⁵⁰Ca in the f7/2–p3/2–p1/2–f5/2 shell model with a surface delta force, spin 0

⁵⁰Ca is modelled as ten neutrons outside an inert ⁴⁰Ca core, in the finite basis of the orbits 0f7/2, 1p3/2, 1p1/2 and 0f5/2 at ε = 0, 2.1, 4 and 6.5 MeV. They interact only through the surface delta force −4πA δ(Ω₁₂), with all radial integrals set to 1 and A = 0.4 MeV. Bound E, the lowest of the 468 levels with spin I = 0.

Bounds are rounded outwards (lower ones down, upper ones up). Gaps come from the printed numbers, and each set of other percentages is rounded to sum to 100%, counting any unlisted rest.

Some diagonal elements of the interaction V, in MeV:
f7/2–f7/2, J = 0, 2, 4, 6: −1.60, −0.38, −0.19, −0.09
f7/2–p3/2, J = 2…5: −0.82, 0, −0.25, 0
f7/2–p1/2, J = 3, 4: 0, −0.36
p3/2–p3/2, J = 0, 2: −0.80, −0.16
p3/2–p1/2, J = 1, 2: 0, −0.32
p1/2–p1/2, J = 0: −0.40
Between J = 0 pairs in f7/2, p3/2, p1/2, f5/2, V ≈ [−1.60, −1.13, −0.80, −1.39; −1.13, −0.80, −0.57, −0.98; −0.80, −0.57, −0.40, −0.69; −1.39, −0.98, −0.69, −1.20].

Average over all determinants of (f7/2)⁸ (p3/2)². Pair counts times means of the unrounded V are 28·(−0.2286) for f7/2–f7/2, 16·(−0.2000) for f7/2–p3/2 and 1·(−0.2667) for p3/2–p3/2. With Σε = 4.2, this centroid, taken without regard to spin, is −5.67.

H is the sum over 45 pairs of V + (ε₁ + ε₂)/9, whose lowest eigenvalues are at least −3.472 (J = 0), −2.134 (J = 2), −1.058 (J = 4) and −0.228 (J = 6). So E ≥ 45·(−3.472) ≥ −156.24. By Yang's bound one pair state holds at most 10·12/(2·20) = 3 pairs, so filling the multiplets gives E ≥ 3·(−3.472) + 15·(−2.134) + 27·(−1.058) ≥ −71.00.

Minimizing ⟨H⟩ over two-body density matrices that obey necessary conditions gives a lower bound. Coupled to good angular momentum, the matrix has 94 entries, with ⟨I²⟩ = 0. D, Q and G require ⟨O†O⟩ ≥ 0 for O = aa, a†a† and a†a, and T1 and T2 require ⟨O†O + OO†⟩ ≥ 0 for a†a†a† and a†a†a, in blocks labelled by the rank of O. Where a row's optimum clearly violates a block not yet imposed, one is named.
conditions | blocks, largest size | E ≥ | gap | violated eigenvalue | time
D | 7, 8 | −85.368 | 4257% | G(1): −4.2 | 30 ms
DQ | 14, 8 | −85.255 | 4251% | G(1): −4.0 | 50 ms
DG | 15, 13 | −8.028 | 29% | Q(0): −0.15 | 0.1 s
DQG | 22, 13 | −7.897 | 22% | T2(3/2): −0.022 | 0.1 s
+T1 | 31, 28 | −7.793 | 16% | T2(5/2): −0.010 | 0.4 s
+T2 | 41, 89 | −7.522 | 1.3% | – | 4 s
From above, seniority 0 (22 states, 20 ms) gives −7.260 and diagonalization (17,276 states, 2 s) gives −7.499. So −7.522 ≤ E ≤ −7.499 MeV, with the lower bound from the +T2 row, whose own certificate isn't printed. Gaps to that upper bound are shares of 1.829 MeV, the trial state's gain below the centroid.

In the trial state, the DQG certificate's squares make up its gap of 0.398 MeV (G 69%, D 21%, Q 10%). Of its 8 G blocks, these matter most. Listed, from unrounded values, are the lowest eigenvalue at the DQ optimum, the MeV lost if the block is dropped, its squares' value in the trial state, and the main transitions in its leading square (where that is well determined).
block | eigenvalue | loss | value | transitions
(1) | −4.00 | 2.8 | 0.05 | –
(3) | −4.00 | 1.1 | 0.07 | 28% f5/2→p1/2, 18% f7/2→f7/2, 15% f5/2→f5/2
(2) | −4.00 | 0.25 | 0.08 | 31% f5/2→f7/2, 21% p3/2→f7/2, 16% f5/2→p3/2
(4) | −2.38 | 0.19 | 0.06 | 36% f5/2→p3/2, 27% p1/2→f7/2, 26% f5/2→f7/2
(5) | −2.38 | 0.016 | 0.01 | 44% f7/2→f7/2, 38% p3/2→f7/2, 11% f5/2→f5/2

The orbits' occupations (uncertified), and the number of pairs in the fullest J = 0 state:
optimum | f7/2 | p3/2 | p1/2 | f5/2 | pairs
DQ | 4.00 | 2.00 | 1.00 | 3.00 | 26.43
DQG | 7.64 | 2.09 | 0.11 | 0.16 | 1.37
+T1 | 7.63 | 2.09 | 0.13 | 0.15 | 1.44
+T2 | 7.65 | 2.12 | 0.11 | 0.12 | 1.43
seniority 0 | 7.65 | 2.12 | 0.12 | 0.10 | 1.48
diagonalization | 7.66 | 2.12 | 0.11 | 0.12 | 1.43

The lowest level of each of these spins, with the same H, has these two lower bounds and upper bound:
I | DQG | +T2 | E ≤
0 | −7.90 | −7.53 | −7.49
2 | −7.64 | −7.28 | −6.57
4 | −6.88 | −6.22 | −4.46
6 | −5.57 | −4.44 | −2.19
8 | −3.66 | −1.94 | −0.02
10 | −1.07 | 1.36 | 2.62
Above the I = 0 level, I = 2 lies at 0.21 to 0.96, I = 4 lies at 1.27 to 3.07 and I = 6 lies at 3.05 to 5.34 MeV, and I = 8 and 10 lie above it too.